Which orbitals need the T2′ condition

Example 1: Cu(CH₃)₂⁺ (singlet), in the valence orbitals of 6-31G

Cu(CH₃)₂⁺, bent to 120°. Its nuclei are fixed at these points, in Å:
Cu 0 0.378 0
C2 0 −0.547 −1.602
H3 −1.034 −0.735 −1.928
H4 0.517 0.04 −2.376
H5 0.517 −1.51 −1.48
C6 0 −0.547 1.602
H7 −1.034 −0.735 1.928
H8 0.517 −1.51 1.48
H9 0.517 0.04 2.376
We keep 24 electrons in 20 localized RHF/6-31G valence orbitals, freeze 22 core electrons and leave out everything beyond the span of the intrinsic atomic orbitals (built on a minimal ANO-RCC basis, with no 4p shell on Cu). Filled in Hartree–Fock: 1 = d(Cu), 2 = dxz(Cu), 3 = dxy(Cu), 4 = d′(Cu), 5 = σ(C2–Cu–C6), 6 = σ′(C2–Cu–C6), 7 = σ(C2–H3), 8 = σ(C2–H4), 9 = σ(C2–H5), 10 = σ(C6–H7), 11 = σ(C6–H8), 12 = σ(C6–H9). Empty: 13 = σ*(C2–Cu–C6), 14 = σ*′(C2–Cu–C6), 15 = σ*(C2–H3), 16 = σ*(C2–H4), 17 = σ*(C2–H5), 18 = σ*(C6–H7), 19 = σ*(C6–H8), 20 = σ*(C6–H9).

H is the Hamiltonian in these orbitals, defined by its integrals rounded to doubles, and E₀ is its lowest singlet energy, in this finite basis and not the continuum. Energies are in millihartree, measured from the Hartree–Fock energy, rounded to −1717.46006 hartree. Hartree–Fock means the solution that our iterations reach, which need not be the lowest. Bounds are proved, rounding errors included, and other numbers are only computed. The bounds are rounded outwards, and the windows between them come from the printed numbers, as do percentages. A solve can stop short of its optimum, usually by under 0.1 millihartree, so two solves of the same program can differ slightly.

A lower bound L comes from a semidefinite program that writes H − L as a sum of squares, plus terms that vanish at this electron number and spin. The P, Q and G conditions supply the squares O†O in which O is a sum of terms a_p a_q (P), of terms a†_p a†_q (Q), or of terms a†_p a_q and a constant (G). The T2′ condition supplies (C + u)†(C + u) + (C + v)(C + v)†, whose three-body parts cancel. Here C is a sum of cubic terms a†_p a_q a_r, and u and v are sums of single annihilators. We use the doublet part of T2′, in which C has spin ½ and is a sum of terms E_pq a_r, where E_pq = a†_p↑ a_q↑ + a†_p↓ a_q↓. The dual program minimizes the energy over one- and two-electron density matrices that give the vanishing terms a zero mean and no allowed square a negative one. No real state need have these relaxed density matrices. A square's mean is a quadratic form in its coefficients, so each condition says that this form's matrix has no negative eigenvalue. To write it, we normal-order the terms with respect to Hartree–Fock, and count distinct products of spin-orbital operators as orthonormal.

An upper bound comes from a trial state, for which we try two or more choices of orbitals and starting point, suggested by a rough solve with T2′, and keep the most promising. Apart from the bound, we compute the state's second-order perturbation correction, from a random sample of its terms if there are too many to sum.

A selected-CI trial state of about 1 million determinants in localized orbitals gives E₀ ≤ −225.8, and second-order perturbation theory would lower its energy by 0.12. P, Q and G give E₀ ≥ −281.5, so the window between the bounds is 55.7 wide.

The whole T2′ matrix has rows for 20³ = 8000 index triples pqr. It gives E₀ ≥ −227.6, a window of 1.8. To see which orbitals it needs, we now allow only the triples with at least two indices in a set A, and let u and v range over all orbitals. Each round tries adding each group of orbitals to A, and keeps the change that gains most. Where two tries are the same up to symmetry, we may solve just one. We stop once we have 94% of the whole matrix's gain or 70% of its triples, or when only one group is left. A group's change in occupation is the sum of |occupation − Hartree–Fock occupation| over its orbitals.
group | orbitals | change in occupation in the trial state | in the relaxed density matrices of P, Q and G
d(Cu) | 1 | 0.004 | 0.013
dxz(Cu) | 2 | 0.001 | 0.008
dxy(Cu) | 3 | 0.000 | 0.003
d′(Cu) | 4 | 0.006 | 0.013
σ(C2–Cu–C6) | 5, 6, 13, 14 | 0.557 | 0.674
C2–H bonds | 7–9, 15–17 | 0.141 | 0.194
C6–H bonds | 10–12, 18–20 | 0.141 | 0.194

Before trying a change, we find the lowest and the fifth-lowest eigenvalue of the enlarged T2′ matrix at the present relaxed density matrices, in thousandths. A negative eigenvalue is a violation, and any above −0.05 is shown as 0. We also find the excess pair energy: how much lower the relaxed density matrices put the mean of H's double excitations ij → ab, from occupied to empty orbitals, than the trial state does. It counts the excitations whose four indices would contain an allowed triple for the first time. We leave it out where it is negligible for every change, and altogether if the relaxed one-electron density matrix, with either none or all of the triples, is far from the trial state's.

Round 1, with A empty.
change | new triples | lowest eigenvalue | fifth | excess pair energy
d(Cu) | 58 | 0 | 0 | 0.1
dxz(Cu) | 58 | 0 | 0 | 0.1
dxy(Cu) | 58 | 0 | 0 | 0.0
d′(Cu) | 58 | 0 | 0 | 0.2
σ(C2–Cu–C6) | 832 | −14.7 | −9.9 | 14.6
C2–H bonds | 1728 | −19.9 | −16.0 | 19.9
C6–H bonds | 1728 | −19.9 | −16.0 | 19.9
Gains (here and below, from the unrounded bounds), largest first: C2–H bonds 15.6, C6–H bonds 15.6, σ(C2–Cu–C6) 2.9, d(Cu) 0.01, dxz(Cu) 0.01, dxy(Cu) 0.01, d′(Cu) 0.01.
We add C2–H bonds, which allows 6³ + 3·6²·14 = 1728 triples and gives E₀ ≥ −265.8, a window of 40.0.

Round 2, with A = {7–9, 15–17}.
change | new triples | lowest eigenvalue | fifth | excess pair energy
d(Cu) | 526 | −2.7 | −1.3 | 0.9
dxz(Cu) | 526 | −2.0 | −0.9 | 0.8
dxy(Cu) | 526 | −0.9 | −0.4 | 0.3
d′(Cu) | 526 | −1.4 | −0.8 | 0.4
σ(C2–Cu–C6) | 2272 | −21.8 | −14.0 | 11.7
C6–H bonds | 3456 | −22.8 | −17.8 | 20.4
Gains, largest first: C6–H bonds 18.0, σ(C2–Cu–C6) 12.8, d(Cu) 0.92, dxz(Cu) 0.63, d′(Cu) 0.60, dxy(Cu) 0.21.
We add C6–H bonds, which allows 12³ + 3·12²·8 = 5184 triples and gives E₀ ≥ −247.8, a window of 22.0.

Round 3, with A = {7–12, 15–20}.
change | new triples | lowest eigenvalue | fifth | excess pair energy
d(Cu) | 562 | −2.8 | −1.5 | 1.5
dxz(Cu) | 562 | −2.0 | −1.0 | 1.3
dxy(Cu) | 562 | −1.2 | −0.4 | 0.5
d′(Cu) | 562 | −1.4 | −0.9 | 0.6
σ(C2–Cu–C6) | 1984 | −21.5 | −15.2 | 7.7
Gains, largest first: σ(C2–Cu–C6) 19.7, d(Cu) 1.7, dxz(Cu) 1.2, d′(Cu) 1.1, dxy(Cu) 0.45.
We add σ(C2–Cu–C6), which allows 16³ + 3·16²·4 = 7168 triples and gives E₀ ≥ −228.1, a window of 2.3.

So 90% of the triples gain 53.4 of the possible 53.9, or 99%.

Example 2: CuCl(CH)⁻ with its Cu–Cl bond stretched to 2.45 Å (singlet), in the valence orbitals of 6-31G

The definitions and methods carry over from above, with every symbol now referring to this example.

CuCl(CH)⁻, bent to 120°, with its Cu–Cl bond stretched from 2.13 to 2.45 Å. Its nuclei are fixed at these points, in Å:
Cu 0.386 0.582 0
Cl −0.307 −1.768 0
C −0.745 1.77 0
H −1.496 2.56 0
We keep 24 electrons in 15 localized RHF/6-31G valence orbitals, freeze 30 core electrons and leave out everything beyond the span of the intrinsic atomic orbitals (built on a minimal ANO-RCC basis, with no 4p shell on Cu). Filled in Hartree–Fock: 1 = d(Cu), 2 = d′(Cu), 3 = d′′(Cu), 4 = d′′′(Cu), 5 = d′′′′(Cu), 6 = σ(Cu–C), 7 = s(Cl), 8 = p(Cl), 9 = pz(Cl), 10 = p′(Cl), 11 = pz(C), 12 = σ(C–H). Empty: 13 = σ*(Cu–C), 14 = p(C), 15 = σ*(C–H).

Energies are in millihartree, measured from the Hartree–Fock energy, rounded to −2136.42983 hartree.

A selected-CI trial state of about 20,000 determinants in localized orbitals gives E₀ ≤ −62.8, and second-order perturbation theory would lower its energy by less than 0.01. P, Q and G give E₀ ≥ −78.6, so the window between the bounds is 15.8 wide.

The whole T2′ matrix has rows for 15³ = 3375 index triples pqr. It gives E₀ ≥ −63.4, a window of 0.6. To see which orbitals it needs, we now allow only the triples with all three indices in a set A, and let u and v range over all orbitals.
group | orbitals | change in occupation in the trial state | in the relaxed density matrices of P, Q and G
d(Cu) | 1 | 0.002 | 0.004
d′(Cu) | 2 | 0.003 | 0.004
d′′(Cu) | 3 | 0.000 | 0.000
d′′′(Cu) | 4 | 0.064 | 0.085
d′′′′(Cu) | 5 | 0.024 | 0.034
σ(Cu–C) | 6, 13 | 0.081 | 0.124
s(Cl) | 7 | 0.000 | 0.000
p(Cl) | 8 | 0.003 | 0.004
pz(Cl) | 9 | 0.000 | 0.000
p′(Cl) | 10 | 0.000 | 0.000
pz(C) | 11 | 0.034 | 0.052
σ(C–H) | 12, 15 | 0.046 | 0.061
p(C) | 14 | 0.112 | 0.148

We start with σ(Cu–C) and p(C), where the trial state changes the occupations most. That allows 3³ = 27 triples and gives E₀ ≥ −78.6, a window of 15.8.

Round 1, with A = {6, 13, 14}.
change | new triples | lowest eigenvalue | fifth | excess pair energy
d(Cu) | 37 | −0.1 | 0 | 0.1
d′(Cu) | 37 | −0.2 | 0 | 0.2
d′′(Cu) | 37 | −0.1 | 0 | 0.0
d′′′(Cu) | 37 | −4.7 | −1.2 | 2.4
d′′′′(Cu) | 37 | −2.5 | −0.8 | 0.9
s(Cl) | 37 | −0.1 | 0 | 0.0
p(Cl) | 37 | −0.2 | 0 | 0.1
pz(Cl) | 37 | −0.1 | 0 | 0.0
p′(Cl) | 37 | −0.1 | 0 | 0.0
pz(C) | 37 | −3.2 | 0 | 0.1
σ(C–H) | 98 | −14.2 | −10.0 | 5.8
Gains (here and below, from the unrounded bounds), largest first: σ(C–H) 6.7, d′′′(Cu) 0.18, d′′′′(Cu) 0.13, pz(C) 0.13, d(Cu) 0.00, d′(Cu) 0.00, d′′(Cu) 0.00, s(Cl) 0.00, p(Cl) 0.00, pz(Cl) 0.00, p′(Cl) 0.00.
We add σ(C–H), which allows 5³ = 125 triples and gives E₀ ≥ −72.0, a window of 9.2.

Round 2, with A = {6, 12–15}.
change | new triples | lowest eigenvalue | fifth | excess pair energy
d(Cu) | 91 | −0.1 | 0 | 0.1
d′(Cu) | 91 | −0.6 | −0.2 | 0.2
d′′(Cu) | 91 | 0 | 0 | 0.0
d′′′(Cu) | 91 | −8.3 | −5.1 | 1.8
d′′′′(Cu) | 91 | −5.1 | −2.7 | 1.0
s(Cl) | 91 | −0.1 | 0 | 0.0
p(Cl) | 91 | −0.7 | −0.2 | 0.2
pz(Cl) | 91 | 0 | 0 | 0.0
p′(Cl) | 91 | −0.1 | 0 | 0.0
pz(C) | 91 | −4.7 | −2.3 | 0.7
Gains, largest first: d′′′(Cu) 2.8, d′′′′(Cu) 2.1, pz(C) 1.7, p(Cl) 0.33, d′(Cu) 0.30, s(Cl) 0.04, d(Cu) 0.03, p′(Cl) 0.02, d′′(Cu) 0.00, pz(Cl) 0.00.
We add d′′′(Cu), which allows 6³ = 216 triples and gives E₀ ≥ −69.1, a window of 6.3.

Round 3, with A = {4, 6, 12–15}.
change | new triples | lowest eigenvalue | fifth | excess pair energy
d(Cu) | 127 | −0.2 | 0 | 0.1
d′(Cu) | 127 | −0.8 | −0.4 | 0.1
d′′(Cu) | 127 | 0 | 0 | 0.0
d′′′′(Cu) | 127 | −5.7 | −3.5 | 0.5
s(Cl) | 127 | −0.1 | 0 | 0.0
p(Cl) | 127 | −0.9 | −0.5 | 0.2
pz(Cl) | 127 | 0 | 0 | 0.0
p′(Cl) | 127 | −0.1 | −0.1 | 0.0
pz(C) | 127 | −5.0 | −1.8 | 0.8
Gains, largest first: d′′′′(Cu) 2.5, pz(C) 1.8, p(Cl) 0.47, d′(Cu) 0.43, d(Cu) 0.07, s(Cl) 0.05, p′(Cl) 0.05, d′′(Cu) 0.00, pz(Cl) 0.00.
We add d′′′′(Cu), which allows 7³ = 343 triples and gives E₀ ≥ −66.6, a window of 3.8.

Round 4, with A = {4–6, 12–15}.
change | new triples | lowest eigenvalue | fifth | excess pair energy
d(Cu) | 169 | −0.5 | −0.1 | 0.1
d′(Cu) | 169 | −1.3 | −0.8 | 0.1
d′′(Cu) | 169 | −0.1 | 0 | 0.0
s(Cl) | 169 | −0.1 | 0 | 0.0
p(Cl) | 169 | −1.4 | −0.7 | 0.2
pz(Cl) | 169 | 0 | 0 | 0.0
p′(Cl) | 169 | −0.2 | −0.1 | 0.0
pz(C) | 169 | −3.8 | −1.5 | 0.8
Gains, largest first: pz(C) 1.4, p(Cl) 0.63, d′(Cu) 0.58, d(Cu) 0.16, p′(Cl) 0.07, s(Cl) 0.06, d′′(Cu) 0.01, pz(Cl) 0.00.
We add pz(C), which allows 8³ = 512 triples and gives E₀ ≥ −65.2, a window of 2.4.

Round 5, with A = {4–6, 11–15}.
change | new triples | lowest eigenvalue | fifth | excess pair energy
d(Cu) | 217 | −2.1 | −0.3 | 0.0
d′(Cu) | 217 | −1.1 | −0.5 | 0.1
d′′(Cu) | 217 | −0.1 | 0 | 0.0
s(Cl) | 217 | −0.1 | 0 | 0.0
p(Cl) | 217 | −0.8 | −0.4 | 0.1
pz(Cl) | 217 | 0 | 0 | 0.0
p′(Cl) | 217 | −0.1 | −0.1 | 0.0
Gains, largest first: d′(Cu) 0.59, p(Cl) 0.54, d(Cu) 0.33, p′(Cl) 0.06, s(Cl) 0.05, d′′(Cu) 0.01, pz(Cl) 0.01.
We add d′(Cu), which allows 9³ = 729 triples and gives E₀ ≥ −64.6, a window of 1.8.

Round 6, with A = {2, 4–6, 11–15}.
change | new triples | lowest eigenvalue | fifth | excess pair energy
d(Cu) | 271 | −1.8 | −0.3 | 0.0
d′′(Cu) | 271 | 0 | 0 | 0.0
s(Cl) | 271 | −0.1 | 0 | 0.0
p(Cl) | 271 | −0.8 | −0.4 | 0.1
pz(Cl) | 271 | 0 | 0 | 0.0
p′(Cl) | 271 | −0.2 | −0.1 | 0.0
Gains, largest first: p(Cl) 0.62, d(Cu) 0.35, p′(Cl) 0.08, s(Cl) 0.06, d′′(Cu) 0.02, pz(Cl) 0.02.
We add p(Cl), which allows 10³ = 1000 triples and gives E₀ ≥ −64.0, a window of 1.2.

So 30% of the triples gain 14.6 of the possible 15.2, or 96%.

Example 3: the methyl anion with its C–H4 bond stretched to 1.30 Å, in 6-311G

The definitions and methods carry over from above, with every symbol now referring to this example.

The methyl anion (CH₃⁻, SMILES [CH3-]), with its C–H4 bond stretched from 1.15 to 1.30 Å. Its nuclei are fixed at these points, in Å:
C −0.032 0.175 0
H2 −0.495 −0.38 0.889
H3 −0.495 −0.38 −0.889
H4 1.182 −0.29 0
We keep 8 electrons in 21 localized RHF/6-311G orbitals, and freeze 2 core electrons. Filled in Hartree–Fock: 1 = sp(C), 2 = σ(C–H2), 3 = σ(C–H3), 4 = σ(C–H4). Empty: 5 = σ*(C–H2), 6 = σ*(C–H3), 7 = σ*(C–H4). Outer (empty, and beyond the valence shells): 8–15 = s, s′, px, py, pz, px′, py′, pz′ on C; 16–17 = s, s′ on H2; 18–19 = s, s′ on H3; 20–21 = s, s′ on H4.

Energies are in millihartree, measured from the Hartree–Fock energy, rounded to −39.46171 hartree.

A selected-CI trial state of about 1.3 million determinants in natural orbitals gives E₀ ≤ −131.4, and second-order perturbation theory would lower its energy by less than 0.01. P, Q and G give E₀ ≥ −161.2, so the window between the bounds is 29.8 wide.

The whole T2′ matrix has rows for 21³ = 9261 index triples pqr. It gives E₀ ≥ −132.2, a window of 0.8. To see which orbitals it needs, we now allow only the triples with at least two indices in a set A, and let u and v range over all orbitals. Each round tries adding each group of orbitals to A, and also loosening the rule so that a triple needs one index fewer in A, and keeps the change that gains most per new triple. Where two tries are the same up to symmetry, we may solve just one.
group | orbitals | change in occupation in the trial state | in the relaxed density matrices of P, Q and G
sp(C) | 1 | 0.040 | 0.079
σ(C–H2) | 2, 5 | 0.066 | 0.086
σ(C–H3) | 3, 6 | 0.066 | 0.086
σ(C–H4) | 4, 7 | 0.089 | 0.111
outer s(C) | 8, 9 | 0.007 | 0.009
outer p(C) | 10–15 | 0.031 | 0.043
outer(H2) | 16, 17 | 0.006 | 0.010
outer(H3) | 18, 19 | 0.006 | 0.010
outer(H4) | 20, 21 | 0.006 | 0.011

Round 1, with A empty.
change | new triples | lowest eigenvalue | fifth | excess pair energy
sp(C) | 61 | 0 | 0 | 4.8
σ(C–H2) | 236 | −3.9 | −2.2 | 7.1
σ(C–H3) | 236 | −3.9 | −2.2 | 7.1
σ(C–H4) | 236 | −4.3 | −2.9 | 7.0
outer s(C) | 236 | 0 | 0 | 0.2
outer p(C) | 1836 | 0 | 0 | 2.2
outer(H2) | 236 | 0 | 0 | 0.5
outer(H3) | 236 | 0 | 0 | 0.5
outer(H4) | 236 | 0 | 0 | 0.6
Gains (here and below, from the unrounded bounds), largest first: σ(C–H4) 0.59, σ(C–H2) 0.51, σ(C–H3) 0.51, sp(C) 0.00, outer s(C) 0.00, outer p(C) 0.00, outer(H2) 0.00, outer(H3) 0.00, outer(H4) 0.00.
We add σ(C–H4), which allows 2³ + 3·2²·19 = 236 triples and gives E₀ ≥ −160.6, a window of 29.2.

Round 2, with A = {4, 7}.
change | new triples | lowest eigenvalue | fifth | excess pair energy
sp(C) | 277 | −6.6 | −4.9 | 8.2
σ(C–H2) | 644 | −8.4 | −6.9 | 10.7
σ(C–H3) | 644 | −8.4 | −6.9 | 10.7
outer s(C) | 644 | −0.8 | −0.4 | 0.8
outer p(C) | 2772 | −3.6 | −2.8 | 4.5
outer(H2) | 644 | −1.3 | −0.5 | 0.8
outer(H3) | 644 | −1.3 | −0.5 | 0.8
outer(H4) | 644 | −1.7 | −1.3 | 0.4
looser rule | 2166 | −12.4 | −8.5 | 7.0
Gains, largest first: looser rule 8.4, σ(C–H2) 4.3, σ(C–H3) 4.3, outer p(C) 2.6, sp(C) 1.6, outer(H4) 0.63, outer(H2) 0.21, outer(H3) 0.21, outer s(C) 0.19.
We add σ(C–H2), which allows 4³ + 3·4²·17 = 880 triples and gives E₀ ≥ −156.3, a window of 24.9.

Round 3, with A = {2, 4, 5, 7}.
change | new triples | lowest eigenvalue | fifth | excess pair energy
sp(C) | 445 | −5.8 | −4.3 | 5.2
σ(C–H3) | 956 | −9.8 | −6.9 | 8.1
outer s(C) | 956 | −1.5 | −0.8 | 1.1
outer p(C) | 3420 | −5.3 | −3.1 | 4.2
outer(H2) | 956 | −1.9 | −1.2 | 0.3
outer(H3) | 956 | −1.7 | −0.9 | 0.8
outer(H4) | 956 | −2.3 | −1.5 | 0.4
looser rule | 3468 | −11.4 | −7.4 | 4.6
Gains, largest first: looser rule 14.6, σ(C–H3) 9.7, outer p(C) 6.9, sp(C) 5.7, outer(H2) 1.5, outer(H4) 1.5, outer s(C) 1.2, outer(H3) 0.96.
We add sp(C), which allows 5³ + 3·5²·16 = 1325 triples and gives E₀ ≥ −150.7, a window of 19.3.

Round 4, with A = {1, 2, 4, 5, 7}.
change | new triples | lowest eigenvalue | fifth | excess pair energy
σ(C–H3) | 1076 | −8.5 | −5.5 | 6.2
outer s(C) | 1076 | −1.9 | −0.9 | 0.5
outer p(C) | 3636 | −5.1 | −2.6 | 2.6
outer(H2) | 1076 | −2.1 | −1.0 | 0.2
outer(H3) | 1076 | −1.5 | −1.1 | 0.7
outer(H4) | 1076 | −2.4 | −1.2 | 0.2
looser rule | 3840 | −8.6 | −5.2 | 2.8
Gains, largest first: looser rule 13.8, σ(C–H3) 12.6, outer p(C) 7.4, outer s(C) 1.8, outer(H2) 1.6, outer(H4) 1.6, outer(H3) 1.5.
We add σ(C–H3), which allows 7³ + 3·7²·14 = 2401 triples and gives E₀ ≥ −138.0, a window of 6.6.

Round 5, with A = {1–7}.
change | new triples | lowest eigenvalue | fifth
outer s(C) | 1244 | −1.2 | −0.6
outer p(C) | 3852 | −2.4 | −1.1
outer(H2) | 1244 | −1.7 | −0.4
outer(H3) | 1244 | −1.7 | −0.4
outer(H4) | 1244 | −1.9 | −0.5
looser rule | 4116 | −3.2 | −1.5
Gains, largest first: looser rule 5.6, outer p(C) 4.3, outer s(C) 1.6, outer(H2) 1.3, outer(H3) 1.3, outer(H4) 1.3.
We loosen the rule to at least one index in A, which allows 21³ − 14³ = 6517 triples and gives E₀ ≥ −132.4, a window of 1.0.

So 70% of the triples gain 28.8 of the possible 29.0, or 99%.